A ring of 25 squares around 1/6 of a flux quantum

· A · · · ·
B C D E F ·
G H ○ I J K
L M ○ N O P
Q R ○ S T ·
U V W X Y ·

A flux f = 1/6 threads the hole ○, and the lettered unit squares are field-free, with Neumann walls. Bound the lowest eigenvalue λ₁ of the continuum magnetic Laplacian.

Bounds, including those on the difference between two levels, are rounded outwards (lower ones down, upper ones up). Gaps and that difference come from the printed bounds.

For an upper bound, let ψ have constant modulus, and let its phase change only across the strips from the hole to the outside: D and W of length 1; GH, LM, QR and ST of length 2; IJK and NOP of length 3. They add like resistors, to Σ1/length = 14/3, so λ₁ ≤ (π/3)²/(25×14/3) ≤ 0.00940.

From below, split ψ into its means on the squares and a remainder, which costs at least π². That gives 1/λ₁ ≤ 1/a + 1/π², where a is the lowest level of the squares' graph Laplacian, with the phase π/3 on VW. Less 0.00503, that matrix has these Gaussian pivots:

square | neighbours | diagonal | pivot
A | C | 0.99497 | 0.995
B | C G | 1.99497 | 1.995
C | A B D H | 3.99497 | 2.489
D | C E | 1.99497 | 1.593
E | D F I | 2.99497 | 2.367
F | E J | 1.99497 | 1.573
G | B H L | 2.99497 | 2.359
H | C G M | 2.99497 | 1.775
I | E J N | 2.99497 | 2.441
J | F I K O | 3.99497 | 2.685
K | J P | 1.99497 | 1.623
L | G M Q | 2.99497 | 2.402
M | H L R | 2.99497 | 1.708
N | I O S | 2.99497 | 2.454
O | J N P T | 3.99497 | 2.903
P | K O | 1.99497 | 0.796
Q | L R U | 2.99497 | 2.399
R | M Q V | 2.99497 | 1.672
S | N T X | 2.99497 | 2.399
T | O S Y | 2.99497 | 1.655
U | Q V | 1.99497 | 1.392
V | R U W | 2.99497 | 1.113
W | V X | 1.99497 | 1.097
X | S W Y | 2.99497 | 1.395
Y | T X | 1.99497 | 0.00012

All 25 are positive, so a > 0.00503 and λ₁ ≥ 0.00502. On Crouzeix–Raviart triangles of diameter h:

h | edges | Liu's bound | linear Ritz | gap/Ritz | time
1 | 166 | 0.00539 | 0.00650 | 17% | 40 ms
1/2 | 632 | 0.00568 | 0.00613 | 7.3% | 60 ms
1/4 | 2464 | 0.00580 | 0.00599 | 3.2% | 90 ms
1/8 | 9728 | 0.005856 | 0.005927 | 1.2% | 0.6 s

Given Liu's bound on a higher level, Lehmann–Goerisch with quartic elements encloses two.

f | graph bound | given | λ₁ | λ₂ | strips' bound
1/10 | 0.00180 | λ₃ ≥ 0.314 | 0.002126 to 0.002127 | 0.1379 to 0.1380 | 3π²/8750 ≤ 0.00339
1/6 | 0.00502 | λ₃ ≥ 0.329 | 0.005891 to 0.005892 | 0.1260 to 0.1261 | π²/1050 ≤ 0.00940
1/5 | 0.00722 | λ₃ ≥ 0.338 | 0.008466 to 0.008468 | 0.1190 to 0.1191 | 6π²/4375 ≤ 0.0136
3/10 | 0.0160 | λ₃ ≥ 0.369 | 0.01888 to 0.01889 | 0.09601 to 0.09602 | 27π²/8750 ≤ 0.0305
2/5 | 0.0281 | λ₃ ≥ 0.399 | 0.03305 to 0.03307 | 0.07321 to 0.07322 | 24π²/4375 ≤ 0.0542
9/20 | 0.0349 | λ₃ ≥ 0.409 | 0.04115 to 0.04116 | 0.06285 to 0.06287 | 243π²/35000 ≤ 0.0686
1/2 | 0.0401 | λ₃ ≥ 0.412 | 0.04699 to 0.04700 | 0.05625 to 0.05626 | 3π²/350 ≤ 0.0846

At f = 1/2 they avoid crossing by 0.00925 to 0.00927, and the lower quartic state has these probabilities, in percent and uncertified:

   ·  3.4    ·    ·    ·    ·
 2.4  3.0  4.7  6.7  7.6    ·
 1.6  1.8    ○  7.1  7.7  8.2
 0.7  0.7    ○  6.8  7.3  8.0
 0.2  0.1    ○  5.4  6.2    ·
<0.1  0.1  1.3  3.8  5.2    ·